Quantum free energy of scalar vibrations on a two-dimensional net with coordination 3 and 4 at T = 1/2

The infinite net has sites A, B, C and D in each cell (r₁,r₂). The bonds are A–B, A–C(−1,0), A–D(0,−1), B–C, B–D, B–D(0,−1), C–D and their translates, where a bare letter means cell 0. Each site has one displacement u, with mass 1 on A, C and 4 on B, D and a pinning energy (1/2)u². Bonds have energy ½κ(u − u′)², with κ = 1 on every bond. With ħ and Boltzmann's constant 1, bound W, the excess of the quantum over the classical free energy per mode.

Bounds are rounded outwards (lower ones down, upper ones up), and the gaps between them come from the printed numbers.

W is the mean of g = T ln(sinh y/y), y = √x, over the eigenvalues x = ω² of D, the matrix of force constants with each row divided by the mass of its site. As a sum of T ln(1 + x/ν²) over Matsubara frequencies ν, g(x) has derivatives of alternating sign. The absolute entries of D map the site weights (4, 1, 4, 1) to (22, 15/4, 22, 15/4), at most 11/2 times as much, so x ≤ 11/2, and pinning gives x ≥ 1/4.

Each of the two sites A and C has two springs to mass 4 and one spring to mass 1, so Dᵢᵢ = 4 and (D²)ᵢᵢ = 4² + 2×1/4 + 1 = 35/2.
Each of the two sites B and D has two springs to mass 4 and two springs to mass 1, so Dᵢᵢ = 5/4 and (D²)ᵢᵢ = (5/4)² + 2×1/16 + 2×1/4 = 35/16.

For k = 0, 1, …, the moments mₖ = ⟨xᵏ⟩ begin 1, 21/8, 315/32, 5499/128, 102787/512, 1991671/2048, 39415797/8192. The means of (11/2 − x)xᵏ begin 23/8, 147/32, 1431/128, 18191/512, 269643/2048, 4400965/8192. Those of (x − 1/4)xᵏ begin 19/8, 147/16, 81/2, 12161/64, 472221/512, 18712063/4096, and with both factors 31/8, 321/32, 2095/64, 62863/512.

A Gauss, Radau or Lobatto rule replaces the spectrum by a few weighted nodes with the same moments up to order K, fixing none, one or both ends of x's range as nodes. The others are the roots of a polynomial that is orthogonal under the weight which vanishes at those ends. The rule integrates a Hermite interpolant of g, whose remainder has one sign, so rules with a node at 1/4 give lower bounds and the others upper bounds.
K = 1: Lobatto gives (23/42) g(1/4) + (19/42) g(11/2) ≈ 0.011 + 0.179, so W ≥ 0.190.
   Gauss gives g(21/8), so W ≤ 0.203.
K = 2: Radau gives (189/550) g(1/4) + (361/550) g(147/38) ≈ 0.00710 + 0.18952, so W ≥ 0.19662.
   Radau gives (529/718) g(147/92) + (189/718) g(11/2) ≈ 0.09335 + 0.10404, so W ≤ 0.19739.
K = 3: Lobatto gives (471/2030) g(1/4) + 0.569128 g(321/124) + 0.1988524 g(11/2) ≈ 0.0047941 + 0.1136426 + 0.0785926, so W ≥ 0.197029.
   Gauss, from the roots of 168x² − 974x + 903, gives 0.5786744 g(1.158667) + 0.4213256 g(4.638952) ≈ 0.0538624 + 0.1432243, so W ≤ 0.197087.
K = 4: Radau, from the roots of 12060x² − 81094x + 108051, gives 0.15695 g(1/4) + 0.502730 g(1.83099) + 0.340322 g(4.89322) ≈ 0.003243 + 0.072505 + 0.121313, so W ≥ 0.197061.
   Radau, from the roots of 45216x² − 208036x + 156579, gives 0.479853 g(0.947973) + 0.373949 g(3.65296) + 0.146198 g(11/2) ≈ 0.036777 + 0.102507 + 0.057782, so W ≤ 0.197066.

Gaps are relative to the last row's midpoint, W ≈ 0.197.
K | W ≥ | W ≤ | gap/W
5 | 0.19706363 | 0.19706403 | 0.00020%
6 | 0.197063910 | 0.197063938 | 1.4×10⁻⁵%
These rules and 20 exact moments took 0.06 s. The Wigner–Kirkwood series begins with about 0.21875 − 0.027344 + 0.0075769 − 0.0026555 ≈ 0.1963. Over a range of T, K = 6 gives:
T | W ≥ | W ≤
2 | 0.054267 | 0.054268
1 | 0.106174 | 0.106175
1/2 | 0.197063 | 0.197064
1/4 | 0.324697 | 0.324707
1/8 | 0.45741 | 0.45761

Doubling the mass of every D changes the moments to 1, 79/32, 2405/256, 84745/2048, 3172065/16384, …, and K = 6 then gives 0.185079285 ≤ W′ ≤ 0.185079321. The reduced isotopic partition-function ratio r per D has ln r = 4(W − W′)/T, so 0.09587671 ≤ ln r ≤ 0.09587723, where Bigeleisen and Mayer's first-order formula gives 0.104.